A donor in a flat parabolic wire and a perpendicular magnetic field

The confinement has ω_x = 1, and B = 2 lies along z. In effective atomic units and without spin, H = ½(p + A)² + ½x² − 1/r, with A = (0, 2x). Enclose E, the lowest level with even parity under (x, y) → (−x, −y), in the 2D continuum.

Bounds, including intermediate ones, are rounded outwards (lower ones down, upper ones up). Gaps and percentages come from the printed numbers.

Expanded, H = H₀ − 1/r with H₀ = ½p² + 2.5x² + 2x p_y. Its normal modes have Ω⁴ − 5Ω² = 0, or Ω = 0 and 2.236. So its spectrum in the sector starts at E₀ ≈ 1.118.

By the diamagnetic inequality, 0.49(p + A)² − 1/r ≥ −2/0.98. The rest of H is at least 0.073, so E ≥ −1.968. Giving 0.095p² to the attraction puts its level n = 1/2 at −2/0.19. Then H₀ − 0.095p² has Ω⁴ − 4.05Ω² = 0, or Ω = 0 and 2.012, so it's at least 1.006. Together, E ≥ −9.521. From above, the trial function e^(−λr) with n, m = 1/2, 0 has ⟨H⟩ = 0.5λ² − 2λ + 1.875/λ², and λ = 2.3 gives E ≤ −1.600.

To prove E ≥ ε, show that H − ε has no negative eigenvalue. For a share t of the kinetic energy, write H − ε = [t(p² + λ²)/2 − 1/r] + W. The bracket is diagonal in the Sturmians, which are Coulomb functions with the common exponent λ and ⟨1/r⟩ = 1. Its entries are tλn − 1, with n = radial nodes + |m| + ½, so only the first few are negative. If W ≥ 0, then W ≥ WP(PWP)⁻¹PW for any projector P (Aronszajn), and with P on a few Sturmians that leaves a finite matrix. For one function φ, with w = ⟨s, Wφ⟩ on each Sturmian s, the determinant changes sign, so that one negative eigenvalue is lifted, if ⟨φ, Wφ⟩ + Σw²/(tλn − 1) < 0. Sturmians left out of a table have w = 0.

Take t = 0.2, λ = 6 and ε = −2.62. Then H₀ − 0.1p² has Ω⁴ − 4Ω² = 0, or Ω = 0 and 2, so it's at least 1.0000. That is at least ε + tλ²/2 = 0.98, so W ≥ 0. For the single Sturmian φ with n, m = 1/2, 0,
  Wφ = [2.4/r − 15.38 + 2.5x² + 2x p_y]φ.
The table has each operator's element between s and φ at λ = 1. By scaling, w is their sum with the weights −15.38/6 ≈ −2.5633, 2.5/6³ ≈ 0.011574 and 2/6 ≈ 0.33333, plus 2.4 for s = φ.
s (n, m) | overlap | x² | x p_y | w | tλn − 1 | w²/(tλn − 1)
1/2, 0 | 1/2 | 3/8 | 0 | 1.1227 | −0.4 | −3.1511
3/2, 0 | −1/2 | −9/8 | 0 | 1.2686 | 0.8 | 2.0117
5/2, 0 | 0 | 9/8 | 0 | 0.013021 | 2 | 8.48e-5
5/2, 2 | 0 | 5√6/16 | √6/8 | 0.11092 | 2 | 0.00615
5/2, −2 | 0 | 5√6/16 | −√6/8 | −0.093202 | 2 | 0.00434
7/2, 0 | 0 | −3/8 | 0 | −0.0043403 | 3.2 | 5.89e-6
7/2, 2 | 0 | −√30/16 | 0 | −0.0039621 | 3.2 | 4.91e-6
7/2, −2 | 0 | −√30/16 | 0 | −0.0039621 | 3.2 | 4.91e-6
The last column and ⟨φ, Wφ⟩ = 1.1227 add up to −0.0061 < 0. That lifts the bracket's only negative entry, so E ≥ −2.62.

A mixture φ = Σ c·s does better, at t = 0.19, λ = 5 and ε = −1.96. Then H₀ − 0.095p² has Ω⁴ − 4.05Ω² = 0, or Ω = 0 and 2.0125, so it's at least 1.0062. That covers ε + tλ²/2 = 0.415. With ⟨X⟩ for ⟨s, Xφ⟩ at λ = 5,
  w = ⟨s, Wφ⟩ = 4.05·n·c − 10.54⟨1⟩ + 2.5⟨x²⟩ + 2⟨x p_y⟩.
s (n, m) | c | ⟨1⟩ | ⟨x²⟩ | ⟨x p_y⟩ | w | tλn − 1 | w²/(tλn − 1)
1/2, 0 | 15 | 2.0000 | 0.099000 | 0 | 9.5425 | −0.525 | −173.45
3/2, 0 | −5 | −3.2000 | −0.39300 | 0 | 2.3705 | 0.425 | 13.222
5/2, 0 | 1 | 1.5000 | 0.61500 | 0 | −4.1475 | 1.375 | 12.510
5/2, 2 | 0 | 0 | 0.30619 | 1.5309 | 3.8273 | 1.375 | 10.653
5/2, −2 | 0 | 0 | 0.30619 | −1.5309 | −2.2963 | 1.375 | 3.8349
7/2, 0 | 0 | −0.30000 | −0.47700 | 0 | 1.9695 | 2.325 | 1.6684
7/2, 2 | 0 | 0 | −0.30125 | −0.95851 | −2.6701 | 2.325 | 3.0664
7/2, −2 | 0 | 0 | −0.30125 | 0.95851 | 1.1639 | 2.325 | 0.583
9/2, 0 | 0 | 0 | 0.18600 | 0 | 0.46500 | 3.275 | 0.0660
9/2, 2 | 0 | 0 | 0.12807 | 0.23717 | 0.79452 | 3.275 | 0.193
9/2, −2 | 0 | 0 | 0.12807 | −0.23717 | −0.15417 | 3.275 | 0.00726
11/2, 0 | 0 | 0 | −0.030000 | 0 | −0.075000 | 4.225 | 0.00133
11/2, 2 | 0 | 0 | −0.021737 | 0 | −0.054343 | 4.225 | 6.99e-4
11/2, −2 | 0 | 0 | −0.021737 | 0 | −0.054343 | 4.225 | 6.99e-4
Here Σ cw = 127.1 and the last column sums to −127.6. Their total is negative, so E ≥ −1.96.

Now P takes all Sturmians with n ≤ N. The upper bound is Rayleigh–Ritz's in the same shells, with its own λ, and both are checked in interval arithmetic.
N | functions | λ | t | lower | upper | gap/binding | seconds, given λ
1/2 | 1 | 6 | 0.2 | −2.62 | −1.60 | 0.35 | 0.01
3/2 | 2 | 5.5 | 0.192 | −1.92 | −1.62 | 0.10 | 0.01
5/2 | 5 | 5.5 | 0.185 | −1.798 | −1.749 | 0.017 | 0.01
9/2 | 13 | 5.5 | 0.1837 | −1.7689 | −1.7645 | 0.0015 | 0.02
13/2 | 25 | 5.5 | 0.1836 | −1.76691 | −1.76634 | 2.0e-4 | 0.03
19/2 | 50 | 5.5 | 0.1835 | −1.766639 | −1.766588 | 1.8e-5 | 0.04
27/2 | 98 | 5.5 | 0.18 | −1.7666066 | −1.7666053 | 4.5e-7 | 0.03
With E₀ ≈ 1.11803399, the binding energy obeys 2.8846392 ≤ E₀ − E ≤ 2.8846406, and relative gaps use its lower end. The earlier lower bounds fall short of the best upper one by 7.0% (diamagnetic inequality), 269% (shared kinetic energy), 30% (one-function projection) and 6.7% (mixture). For a host like InAs (mass 0.023, permittivity 15) the energy unit is 2.78 meV, so this level lies about 8.02 meV below E₀ at 1.11 T.

Perturbation theory from −2 adds 0.46875 at first order, and −0.2426 (|m| = 0) and −0.3172 (|m| = 2) at second order. Its total, −2.091, is below the best lower bound by 11% of the binding energy.

Keeping only the lowest angular momenta, at N = 19/2 and the same λ, with t searched afresh:
max abs(m) | its weight in ψ at N = 27/2 (uncertified) | lower | upper
0 | 0.97777 | −1.831 | −1.63
2 | 0.02139 | −1.7695 | −1.7590
4 | 7.9e-4 | −1.76694 | −1.76595
6 | 4.8e-5 | −1.766686 | −1.766531

The best Ritz function's moments (uncertified), with the first trial's in brackets, are ⟨1/r⟩ ≈ 4.35 (4.60), ⟨x²⟩ ≈ 0.132 (0.142), ⟨y²⟩ ≈ 0.145 (0.142) and ⟨L_z⟩ ≈ 0.0126 (0).

Other levels, bounded the same way:
sector | level | lower | upper | level − E ≥ | ≤
odd m | 1 | 0.3209 | 0.3210 | 2.0875 | 2.0877

The sector's lowest level of H + gx² is concave in g, and its slope is the mean ⟨x²⟩. So the chords between lower bounds at ±g and E ≤ −1.7666053 enclose that mean.
g | lower at g | lower at −g | mean ≥ | ≤
0.1 | −1.7535233 | −1.7799352 | 0.1308 | 0.1333
0.01 | −1.7652876 | −1.7679281 | 0.13177 | 0.13228
0.002 | −1.7663426 | −1.7668707 | 0.1313 | 0.1327